Ground-state bootstrap of three planar rotors with gear-like coupling

The angles φⱼ have period 2π, and nⱼ = −i ∂/∂φⱼ has no cut-off. H = n₁² + n₂² + n₃² + V, with
  V = −cos 2φ₁ − 3 cos(φ₁ + φ₃) − cos 2φ₂ − cos 2φ₃ − 3 cos(2φ₂ + φ₃).
Bound the ground energy E₀ on both sides.

Bounds are rounded outwards (lower ones down, upper ones up). Gaps and growth factors come from the printed numbers.

The ground state is invariant under φ₂ → φ₂ + π and (φ₁, φ₂, φ₃) → (−φ₁, −φ₂, −φ₃). For an angle θ, write i[H, θ] = 2κm with [θ, m] = i, and V′ = i[m, V]. The stationarity of m sin tθ is the recursion 2κt⟨m cos tθ m⟩ = ⟨V′ sin tθ⟩ − ½κt³⟨cos tθ⟩. For instance, at t = 1:
  θ = 2φ₁: κ = 4, m = 0.5n₁, V′ = sin 2φ₁ + 1.5 sin(φ₁ + φ₃)
    ⟨m cos θ m⟩ = (2 − 8⟨cos 2φ₁⟩ + 3⟨cos(φ₁ − φ₃)⟩ − 2⟨cos 4φ₁⟩ − 3⟨cos(3φ₁ + φ₃)⟩)/32
  θ = φ₁ + φ₃: κ = 2, m = 0.5n₁ + 0.5n₃, V′ = sin 2φ₁ + 3 sin(φ₁ + φ₃) + sin 2φ₃ + 1.5 sin(2φ₂ + φ₃)
    ⟨m cos θ m⟩ = (6 − 4⟨cos(φ₁ + φ₃)⟩ + 4⟨cos(φ₁ − φ₃)⟩ + 3⟨cos(φ₁ − 2φ₂)⟩ − 2⟨cos(3φ₁ + φ₃)⟩ − 6⟨cos(2φ₁ + 2φ₃)⟩ − 2⟨cos(φ₁ + 3φ₃)⟩ − 3⟨cos(φ₁ + 2φ₂ + 2φ₃)⟩)/16
  θ = 2φ₂ + φ₃: κ = 5, m = 0.4n₂ + 0.2n₃, V′ = 0.6 sin(φ₁ + φ₃) + 0.8 sin 2φ₂ + 0.4 sin 2φ₃ + 3 sin(2φ₂ + φ₃)
    ⟨m cos θ m⟩ = 0.15 + 0.04⟨cos φ₃⟩ + 0.03⟨cos(φ₁ − 2φ₂)⟩ − 0.25⟨cos(2φ₂ + φ₃)⟩ + 0.02⟨cos(2φ₂ − φ₃)⟩ − 0.03⟨cos(φ₁ + 2φ₂ + 2φ₃)⟩ − 0.04⟨cos(4φ₂ + φ₃)⟩ − 0.02⟨cos(2φ₂ + 3φ₃)⟩ − 0.15⟨cos(4φ₂ + 2φ₃)⟩

For a real periodic F, H is the local energy ε = (H exp F)/exp F plus a positive form in the operators ∂ⱼ − ∂ⱼF. Take
  F = 0.2 cos 2φ₁ + 0.5 cos(φ₁ + φ₃) + 0.25 cos 2φ₂ + 0.24 cos 2φ₃ + 0.29 cos(2φ₂ + φ₃)
  ∂₁F = −0.4 sin 2φ₁ − 0.5 sin(φ₁ + φ₃)
  ∂₂F = −0.5 sin 2φ₂ − 0.58 sin(2φ₂ + φ₃)
  ∂₃F = −0.5 sin(φ₁ + φ₃) − 0.48 sin 2φ₃ − 0.29 sin(2φ₂ + φ₃)
  ε = −0.78045 − 0.29 cos φ₃ − 0.2 cos 2φ₁ − 2 cos(φ₁ + φ₃) − 0.44 cos(φ₁ − φ₃) − 0.04 cos 2φ₃ − 0.145 cos(φ₁ − 2φ₂) − 1.55 cos(2φ₂ + φ₃) − 0.1392 cos(2φ₂ − φ₃) + 0.08 cos 4φ₁ + 0.2 cos(3φ₁ + φ₃) + 0.25 cos(2φ₁ + 2φ₃) + 0.24 cos(φ₁ + 3φ₃) + 0.125 cos 4φ₂ + 0.1152 cos 4φ₃ + 0.145 cos(φ₁ + 2φ₂ + 2φ₃) + 0.29 cos(4φ₂ + φ₃) + 0.1392 cos(2φ₂ + 3φ₃) + 0.21025 cos(4φ₂ + 2φ₃)
A sum of squares proves ε ≥ −4.4, so E₀ ≥ −4.4.

At level L, an operator O combines products of up to L of V's exponentials, and of up to L − 1 with one nⱼ. Every state has ⟨O†O⟩ ≥ 0, and the ground state is stationary and has ⟨O†[H, O]⟩ ≥ 0 too. The least and greatest ⟨H⟩ that they allow bound E₀, by exactly checked semidefinite duals. The gap is from the lower bound to the best trial energy, relative to the energy gained from V, −E₀ ≈ 3.16.

L | operators | lower, from ⟨O†O⟩ alone | lower | upper | gap | seconds
1 | 14 | −3.99 | −3.74 | none | 0.18 | 0.2
2 | 90 | −3.227 | −3.183 | 0.15 | 0.0063 | 42

Trial states give E₀ ≤ −2.94 (a product state) and E₀ ≤ −3.163 (all |nⱼ| ≤ 9). With constraints left out at level 2:

restriction | lower | distance from the best trial energy grows by
only multiples of one term's angle | −3.231 | ×3.4
no new operator uses φ₁ + φ₃ | −3.222 | ×3.0
no new operator uses 2φ₃ | −3.200 | ×1.9

The constraints bound other means too. The last two columns are uncertified.

mean of | certified at level 2, with ⟨H⟩ ≤ the trial energy | an optimum of ⟨O†O⟩ ≥ 0 at level 1 | product state
cos(φ₁ + φ₃) | [0.739, 0.764] | 0.76 | 0.72
cos(2φ₂ + φ₃) | [0.530, 0.592] | 0.61 | 0.51
cos 2φ₁ | [0.428, 0.472] | 0.47 | 0.50
cos 2φ₂ | [0.508, 0.590] | 0.62 | 0.59

Second-order perturbation theory gives −3.525, which is provably too low. The harmonic approximation min V + ½Σω, with min V ≈ −9 and ω ≈ 2.83, 4.26, 6.31, gives −2.3, which is provably too high.